CH₃⁸⁺ as a triangle with a tail: a lower bound from the local energy of a combination of Slater functions

An electron moves around these fixed nuclei, with positions (x, y, z) in bohr:
  1: charge 6 at (0.001, 0, 0)
  2: charge 1 at (−0.207, 0.12, 0)
  3: charge 1 at (−0.207, −0.12, 0)
  4: charge 1 at (0.246, 0, 0)
E is the ground-state energy. In atomic units, without the constant repulsion between the nuclei, H = −∇²/2 + V, where V is the sum over the nuclei of −(charge)/(distance from the nucleus). Write Δ for ∇².
A variational calculation with many Gaussians gives E ≈ −29.093 (computed). The task is to prove a lower bound without a basis set.

Terms that are alike share a coefficient, and are written as sums:
  Σ is over all the nuclei
  Σ_A is over nucleus 1
  Σ_B is over nuclei 2 and 3
  Σ_C is over nucleus 4
  Σ_K is over the pairs (1, 2) and (1, 3), 0.24 apart
  Σ_L is over the pair (1, 4), 0.25 apart
  Σ_M is over the pair (2, 3), 0.24 apart
Inside a sum, a is the electron's distance from the first nucleus and b from the second. So |∇a| = 1 and Δa = 2/a, and c = ∇a·∇b is the cosine of the angle between the directions to the two nuclei. Also r² = x² + y² + z².

For a positive function P, which may have cusps but no kink across a surface, the local energy of φ = P is
  W = Hφ/φ = V − ΔP/(2P).
For any state ψ, integration by parts gives ⟨ψ|H − W|ψ⟩ = ∫|∇ψ − ψ∇φ/φ|²/2 ≥ 0, so E ≥ inf W (Barta's inequality). If P is a linear combination of fixed functions, W ≥ a given bound is one linear constraint on the coefficients for each point, so the best bound comes from linear programs, and needs no integrals. Only a few constraints are active. Adding a multiple of f to P changes W at the rate ((V − W)f − Δf/2)/P. The sum of these rates, weighted by the active constraints' Lagrange multipliers, is the rate at which the best bound starts to change, so it gives the coefficient's sign. The exception is an f that outgrows P far away, as a negative coefficient would then make P negative. Limits are for ε → 0⁺. Where W diverges, the constraint is that its leading coefficient is not negative, and the rates are those of that coefficient. The rates use the printed coefficients. Multipliers and optimized values are only computed. The multipliers add up to 1, apart from those where W diverges, and negligible ones are left out. “Proved” means that P > 0 and W ≥ the bound were verified for all configurations by interval arithmetic on boxes, with 1/r as a coordinate far away, and with each pole bounded through its coefficient. Proved bounds are rounded down, and the gaps and their percentages come from the bounds and E as printed.

Far away, W tends to −k²/2 if P falls off as exp(−kr), so the bound can only approach E if k ≤ √(−2E) ≈ 7.63. Start with equal orbitals on all the nuclei, P = Σ(exp(−6.7a)). At a nucleus, W has a pole with coefficient 6.7/P minus the charge. For one nucleus of each kind:
  nucleus 1: P ≈ 1.594, coefficient −1.797
  nucleus 2: P ≈ 1.444, coefficient 3.640
  nucleus 4: P ≈ 1.280, coefficient 4.234
A negative pole leaves W unbounded below, so this gives no bound.

Each new term comes from a scan of simple ones, with exponents and constants sized from the variational calculation. Every candidate in turn is added, with all the coefficients roughly optimized, and is set aside if that fails or makes them very large. One of the rest is picked by how close its bound comes to the computed E, with a penalty for a long formula. The other candidates shown are sampled afterwards, favouring those that gain, but leaving out any that beat it or nearly tie. Pairs of the candidates shown are tried too, though some may be skipped. A pair is kept only if it looks clearly better than those tried that include the term picked and have no tiny coefficient. The search also tries dropping a term that it added earlier. These tries are reported only when they are adopted.

Round 1. About 100 candidates are tried for a term βf, including these:
  f = Σ_K(exp(−6.7a − 3.35b)), Δf = Σ_K((−13.4/a − 6.7/b + 11.2225(5 + 4c)) exp(−6.7a − 3.35b)).
  f = Σ_M(exp(−3.35a − 3.35b)/(a + b)), Δf = Σ_M((−6.7/(a(a + b)) − 6.7/(b(a + b)) + 22.445(1 + c)/(a + b) − 2/(a(a + b)²) − 2/(b(a + b)²) + 13.4(1 + c)/(a + b)² + 4(1 + c)/(a + b)³) exp(−3.35a − 3.35b)).
  f = Σ_L(exp(−1.34a − 5.36b)), Δf = Σ_L((−2.68/a − 10.72/b + 1.7956(17 + 8c)) exp(−1.34a − 5.36b)).
  f = Σ_K((a − b) exp(−6.7a)), Δf = Σ_K((2/a − 13.4(a − b)/a − 2/b + 13.4(c − 1) + 44.89(a − b)) exp(−6.7a)).
  f = Σ_A(exp(−6.7a)), Δf = Σ_A((44.89 − 13.4/a) exp(−6.7a)).
  f = Σ_B(a exp(−6.7a)), Δf = Σ_B((2/a − 26.8 + 44.89a) exp(−6.7a)). It outgrows P far away, so β ≥ 0.
With all the coefficients optimized again:
  f | best β | bound
  Σ_K(exp(−6.7a − 3.35b)) | 8.0 | −45
  Σ_M(exp(−3.35a − 3.35b)/(a + b)) | no bound
  Σ_L(exp(−1.34a − 5.36b)) | no bound
  Σ_K((a − b) exp(−6.7a)) | −1.8 | −58
  Σ_A(exp(−6.7a)) | 11 | −35
  Σ_B(a exp(−6.7a)) | no bound
Keep Σ_A(exp(−6.7a)), so that P = Σ(exp(−6.7a)) + β Σ_A(exp(−6.7a)).
With β = 10, E ≥ −34.9 is proved, which leaves a gap of 5.8 to the computed E.
At the optimum, the active constraint is:
  (1) (−0.14, 0, 0), 0.14 from nuclei 1, 2 and 3: multiplier 1

Round 2. About 100 candidates are tried for a term γf, including these:
  f = Σ_K((b − a) exp(−6.7b)), Δf = Σ_K((−2/a + 2/b − 13.4(b − a)/b + 13.4(c − 1) + 44.89(b − a)) exp(−6.7b)).
  f = Σ_L(exp(−3.35a − 6.7b)), Δf = Σ_L((−6.7/a − 13.4/b + 11.2225(5 + 4c)) exp(−3.35a − 6.7b)).
  f = Σ_K(b exp(−6.7a)), Δf = Σ_K((2/b − 13.4b/a + 44.89b − 13.4c) exp(−6.7a)). It outgrows P far away, so on its own it needs γ ≥ 0.
  f = Σ_K((a − b)² exp(−3.35a − 3.35b)), Δf = Σ_K((4(a − b)/a − 6.7(a − b)²/a − 4(a − b)/b − 6.7(a − b)²/b + 4(1 − c) + 22.445(1 + c)(a − b)²) exp(−3.35a − 3.35b)).
With all the coefficients optimized again:
  f | rate at (1) | best γ | bound
  Σ_K((b − a) exp(−6.7b)) | 1.5 | 1.6 | −32.3
  Σ_L(exp(−3.35a − 6.7b)) | −0.31 | −0.62 | −34.7
  Σ_K(b exp(−6.7a)) | −1.6 | no gain (meaning under about 1% of what is left to gain)
  Σ_K((a − b)² exp(−3.35a − 3.35b)) | −0.45 | −6.1 | −32.4
Some of their pairs, including the one that looked best, as γf + δg:
  f | g | best γ, δ | bound
  Σ_K((b − a) exp(−6.7b)) | Σ_K((a − b)² exp(−3.35a − 3.35b)) | 1.2, −1.8 | −32.2
  Σ_K((b − a) exp(−6.7b)) | Σ_L(exp(−3.35a − 6.7b)) | 1.6, 0.058 | −32.2
  Σ_L(exp(−3.35a − 6.7b)) | Σ_K((a − b)² exp(−3.35a − 3.35b)) | 1.3, −9.8 | −31.2
  Σ_K(b exp(−6.7a)) | Σ_K((a − b)² exp(−3.35a − 3.35b)) | 0.99, −9.7 | −32.2
Keep Σ_L(exp(−3.35a − 6.7b)) and Σ_K((a − b)² exp(−3.35a − 3.35b)), so that P = Σ(exp(−6.7a)) + β Σ_A(exp(−6.7a)) + γ Σ_L(exp(−3.35a − 6.7b)) + δ Σ_K((a − b)² exp(−3.35a − 3.35b)).
With δ = −10, γ = 1.3 and β = 11.1, E ≥ −31.3 is proved, which leaves a gap of 2.2.
At the optimum, the active constraints are:
  (1) (0.06, 0.05, 0), 0.077 from nucleus 1: multiplier 0.58
  (2) (−0.17, 0.05, 0), 0.079 from nucleus 2: multiplier 0.42

Round 3. So far k = 6.7. Try other values in P = Σ(exp(−ka)) + β Σ_A(exp(−ka)) + γ Σ_L(exp(−0.5ka − kb)) + δ Σ_K((a − b)² exp(−0.5ka − 0.5kb)), optimizing the coefficients for each:
  k = 5.4: set aside (meaning that the optimization failed, or made a coefficient far larger)
  k = 6.1: −37.18
  k = 6.6: −31.63
  k = 6.7: −31.18
  k = 7.1: −30.83
  k = 7.6: −32.01
Keep k = 7.1, so that P = Σ(exp(−7.1a)) + β Σ_A(exp(−7.1a)) + γ Σ_L(exp(−3.55a − 7.1b)) + δ Σ_K((a − b)² exp(−3.55a − 3.55b)).
With δ = −12, γ = 1 and β = 11, E ≥ −30.86 is proved, which leaves a gap of 1.8.
At the optimum, the active constraints are:
  (1) (0.08, 0, 0.14), 0.16 from nucleus 1: multiplier 0.79
  (2) (−0.22, 0, 0), 0.12 from nuclei 2 and 3: multiplier 0.21

Round 4. About 100 candidates are tried for a term ηf, including these:
  f = Σ_C(exp(−10a)), Δf = Σ_C((100 − 20/a) exp(−10a)).
  f = exp(−10√(0.05 + r²)), Δf = (100r²/(0.05 + r²) + 10r²/((0.05 + r²)√(0.05 + r²)) − 30/√(0.05 + r²)) exp(−10√(0.05 + r²)).
  f = Σ_A(exp(−7.1a)/(0.2 + a)), Δf = Σ_A((−14.2/(a(0.2 + a)) + 50.41/(0.2 + a) − 2/(a(0.2 + a)²) + 14.2/(0.2 + a)² + 2/(0.2 + a)³) exp(−7.1a)).
  f = Σ_A(exp(−7.1a)/(0.5 + a)), Δf = Σ_A((−14.2/(a(0.5 + a)) + 50.41/(0.5 + a) − 2/(a(0.5 + a)²) + 14.2/(0.5 + a)² + 2/(0.5 + a)³) exp(−7.1a)).
  f = Σ_M((a² − b²) exp(−10a) + (b² − a²) exp(−10b)), Δf = Σ_M((−60a + 20b²/a + 100a² − 100b² + 40bc) exp(−10a) + (20a²/b − 60b − 100a² + 40ac + 100b²) exp(−10b)).
With all the coefficients optimized again:
  f | rates at (1), (2) | weighted sum | best η | bound
  Σ_C(exp(−10a)) | −0.57, −0.12 | −0.48 | −0.88 | −30.43
  exp(−10√(0.05 + r²)) | 0.21, 0.0042 | 0.17 | 4.9 | −30.06
  Σ_A(exp(−7.1a)/(0.2 + a)) | −1.7, −3.0 | −2.0 | −0.21 | −30.41
  Σ_A(exp(−7.1a)/(0.5 + a)) | −0.19, −1.2 | −0.40 | −1.3 | −30.42
  Σ_M((a² − b²) exp(−10a) + (b² − a²) exp(−10b)) | 0.026, 0.86 | 0.20 | 0.56 | −30.75
Keep exp(−10√(0.05 + r²)), so that P = Σ(exp(−7.1a)) + β Σ_A(exp(−7.1a)) + γ Σ_L(exp(−3.55a − 7.1b)) + δ Σ_K((a − b)² exp(−3.55a − 3.55b)) + η exp(−10√(0.05 + r²)).
With η = 5, δ = −10, γ = 1 and β = 9.05, E ≥ −30.07 is proved, which leaves a gap of 0.98.
At the optimum, the active constraints are:
  (1) (−0.21, 0, 0), 0.12 from nuclei 2 and 3: multiplier 0.36
  (2) (0.07, 0.03, 0), 0.075 from nucleus 1: multiplier 0.34
  (3) (0.12, 0.23, 0), 0.26 from nuclei 1 and 4: multiplier 0.3

Round 5. About 100 candidates are tried for a term ζf, including these:
  f = Σ_L((b − a) exp(−7.1b)), Δf = Σ_L((−2/a + 2/b − 14.2(b − a)/b + 14.2(c − 1) + 50.41(b − a)) exp(−7.1b)).
  f = Σ_L(exp(−7.1b)/(0.5 + a)), Δf = Σ_L((−14.2/(b(0.5 + a)) + 50.41/(0.5 + a) − 2/(a(0.5 + a)²) + 14.2c/(0.5 + a)² + 2/(0.5 + a)³) exp(−7.1b)).
  f = Σ_M((a − b) exp(−7.1a) + (b − a) exp(−7.1b)), Δf = Σ_M((2/a − 14.2(a − b)/a − 2/b + 14.2(c − 1) + 50.41(a − b)) exp(−7.1a) + (−2/a + 2/b − 14.2(b − a)/b + 14.2(c − 1) + 50.41(b − a)) exp(−7.1b)).
  f = Σ_L(exp(−5a − 5b)), Δf = Σ_L((−10/a − 10/b + 50 + 50c) exp(−5a − 5b)).
  f = Σ_C(a³ exp(−7.1a)), Δf = Σ_C((12a − 56.8a² + 50.41a³) exp(−7.1a)). It outgrows P far away, so ζ ≥ 0.
With all the coefficients optimized again:
  f | rates at (1), (2), (3) | weighted sum | best ζ | bound
  Σ_L((b − a) exp(−7.1b)) | −0.047, 0.65, 0.24 | 0.28 | 1.8 | −29.59
  Σ_L(exp(−7.1b)/(0.5 + a)) | −0.53, −1.2, −0.19 | −0.66 | −0.30 | −29.94
  Σ_M((a − b) exp(−7.1a) + (b − a) exp(−7.1b)) | 3.6, 0.078, 0.039 | 1.3 | 0.26 | −29.86
  Σ_L(exp(−5a − 5b)) | −0.35, 1.2, −0.090 | 0.26 | 2.8 | −29.74
  Σ_C(a³ exp(−7.1a)) | −0.010, −0.027, −0.0083 | −0.015 | no gain
Keep Σ_L((b − a) exp(−7.1b)), so that P = Σ(exp(−7.1a)) + β Σ_A(exp(−7.1a)) + γ Σ_L(exp(−3.55a − 7.1b)) + δ Σ_K((a − b)² exp(−3.55a − 3.55b)) + η exp(−10√(0.05 + r²)) + ζ Σ_L((b − a) exp(−7.1b)).
With ζ = 1.85, η = 4, δ = −10.4, γ = 0.2 and β = 8.52, E ≥ −29.61 is proved, which leaves a gap of 0.52.
At the optimum, the active constraints are:
  (1) (−0.22, 0, 0.09), 0.15 from nuclei 2 and 3: multiplier 0.52
  (2) (0.05, 0, 0.07), 0.085 from nucleus 1: multiplier 0.46
  (3) (0.31, 0, 0), 0.064 from nucleus 4: multiplier 0.02

Round 6. About 100 candidates are tried for a term κf, including these:
  f = Σ_C(a³ exp(−7.1a)). It outgrows P far away, so κ ≥ 0.
  f = Σ_M(ab exp(−3.55a − 3.55b)), Δf = Σ_M((2a/b + 2b/a − 7.1a(2 + c) − 7.1b(2 + c) + 2c + 25.205ab(1 + c)) exp(−3.55a − 3.55b)). It outgrows P far away, so κ ≥ 0.
  f = Σ_A(a exp(−7.1a)), Δf = Σ_A((2/a − 28.4 + 50.41a) exp(−7.1a)). It outgrows P far away, so κ ≥ 0.
  f = Σ_A(exp(−20a)), Δf = Σ_A((400 − 40/a) exp(−20a)).
  f = Σ_M((a² − b²) exp(−10a) + (b² − a²) exp(−10b)).
  f = Σ_M((a − b) exp(−7.1a) + (b − a) exp(−7.1b)).
One more from the sample is left out, because its weighted sum of rates is unreliable.
With all the coefficients optimized again:
  f | rates at (1), (2), (3) | weighted sum | best κ | bound
  Σ_C(a³ exp(−7.1a)) | −0.0041, −0.028, −0.11 | −0.017 | no gain
  Σ_M(ab exp(−3.55a − 3.55b)) | −0.044, −0.072, −0.021 | −0.056 | no gain
  Σ_A(a exp(−7.1a)) | 0.098, −0.38, 0.016 | −0.12 | no gain
  Σ_A(exp(−20a)) | −0.41, −0.56, −0.20 | −0.47 | −0.14 | −29.53
  Σ_M((a² − b²) exp(−10a) + (b² − a²) exp(−10b)) | 0.65, 0.036, 0.0070 | 0.35 | 0.51 | −29.44
  Σ_M((a − b) exp(−7.1a) + (b − a) exp(−7.1b)) | 2.4, 0.10, 0.022 | 1.3 | 0.20 | −29.43
Keep Σ_M((a − b) exp(−7.1a) + (b − a) exp(−7.1b)), so that P = Σ(exp(−7.1a)) + β Σ_A(exp(−7.1a)) + γ Σ_L(exp(−3.55a − 7.1b)) + δ Σ_K((a − b)² exp(−3.55a − 3.55b)) + η exp(−10√(0.05 + r²)) + ζ Σ_L((b − a) exp(−7.1b)) + κ Σ_M((a − b) exp(−7.1a) + (b − a) exp(−7.1b)).
With κ = 0.2, ζ = 1.76, η = 5, δ = −10.7, γ = 0.12 and β = 9.12, E ≥ −29.44 is proved, which leaves a gap of 0.35.
At the optimum, the active constraints are:
  (1) (0.1, 0.28, 0), 0.30 from nucleus 1: multiplier 0.63
  (2) (0.08, 0, 0), 0.079 from nucleus 1: multiplier 0.14
  (3) (−0.12, 0.26, 0), 0.16 from nucleus 2: multiplier 0.12
  (4) (−0.22, 0, 0.17), 0.21 from nuclei 2 and 3: multiplier 0.09
  (5) (0.31, 0, 0), 0.064 from nucleus 4: multiplier 0.02

Round 7. About 100 candidates are tried for a term νf, including these:
  f = Σ_K(exp(−7.1a)/(0.2 + b)), Δf = Σ_K((−14.2/(a(0.2 + b)) + 50.41/(0.2 + b) − 2/(b(0.2 + b)²) + 14.2c/(0.2 + b)² + 2/(0.2 + b)³) exp(−7.1a)).
  f = Σ_A(exp(−7.1a)/(0.2 + a)).
  f = Σ_A(exp(−10a)), Δf = Σ_A((100 − 20/a) exp(−10a)).
  f = Σ_B(a² exp(−7.1a)), Δf = Σ_B((6 − 42.6a + 50.41a²) exp(−7.1a)). It outgrows P far away, so ν ≥ 0.
  f = Σ_L(exp(−1.42a − 5.68b)), Δf = Σ_L((−2.84/a − 11.36/b + 2.0164(17 + 8c)) exp(−1.42a − 5.68b)).
  f = Σ_K(exp(−7.1a − 3.55b)), Δf = Σ_K((−14.2/a − 7.1/b + 12.6025(5 + 4c)) exp(−7.1a − 3.55b)).
  f = Σ_K((a + b)² exp(−3.55a − 3.55b)), Δf = Σ_K((4(a + b)/a − 7.1(a + b)²/a + 4(a + b)/b − 7.1(a + b)²/b + 4(1 + c) − 28.4(1 + c)(a + b) + 25.205(1 + c)(a + b)²) exp(−3.55a − 3.55b)). It outgrows P far away, so ν ≥ 0.
With all the coefficients optimized again:
  f | rates at (1), (2), (3), (4), (5) | weighted sum | best ν | bound
  Σ_K(exp(−7.1a)/(0.2 + b)) | −2.1, −1.6, −2.2, −2.4, −3.9 | −2.1 | −0.039 | −29.36
  Σ_A(exp(−7.1a)/(0.2 + a)) | −1.8, 4.0, −2.1, −2.2, −3.1 | −1.1 | −0.10 | −29.37
  Σ_A(exp(−10a)) | −0.50, 1.2, −0.54, −0.54, −0.76 | −0.28 | −0.16 | −29.40
  Σ_B(a² exp(−7.1a)) | 0.11, −0.15, −0.0021, 0.042, −0.041 | 0.051 | 0.20 | −29.42
  Σ_L(exp(−1.42a − 5.68b)) | 0.093, −0.84, −0.25, −0.24, 16 | 0.21 | 0.036 | −29.42
  Σ_K(exp(−7.1a − 3.55b)) | −0.64, −0.72, −0.41, −0.42, −0.75 | −0.61 | −0.12 | −29.37
  Σ_K((a + b)² exp(−3.55a − 3.55b)) | 0.59, −0.74, 0.26, 0.18, −0.024 | 0.32 | 0.050 | −29.42
Keep Σ_K(exp(−7.1a)/(0.2 + b)), so that P = Σ(exp(−7.1a)) + β Σ_A(exp(−7.1a)) + γ Σ_L(exp(−3.55a − 7.1b)) + δ Σ_K((a − b)² exp(−3.55a − 3.55b)) + η exp(−10√(0.05 + r²)) + ζ Σ_L((b − a) exp(−7.1b)) + κ Σ_M((a − b) exp(−7.1a) + (b − a) exp(−7.1b)) + ν Σ_K(exp(−7.1a)/(0.2 + b)).
With ν = −0.04, κ = 0.18, ζ = 1.78, η = 4.6, δ = −11, γ = 0.14 and β = 9.19, E ≥ −29.37 is proved, which leaves a gap of 0.28.

In all, P = Σ(exp(−7.1a)) + 9.19 Σ_A(exp(−7.1a)) + 0.14 Σ_L(exp(−3.55a − 7.1b)) − 11 Σ_K((a − b)² exp(−3.55a − 3.55b)) + 4.6 exp(−10√(0.05 + r²)) + 1.78 Σ_L((b − a) exp(−7.1b)) + 0.18 Σ_M((a − b) exp(−7.1a) + (b − a) exp(−7.1b)) − 0.04 Σ_K(exp(−7.1a)/(0.2 + b))
gives E ≥ −29.37. The gap is 0.95% of the binding energy, −E.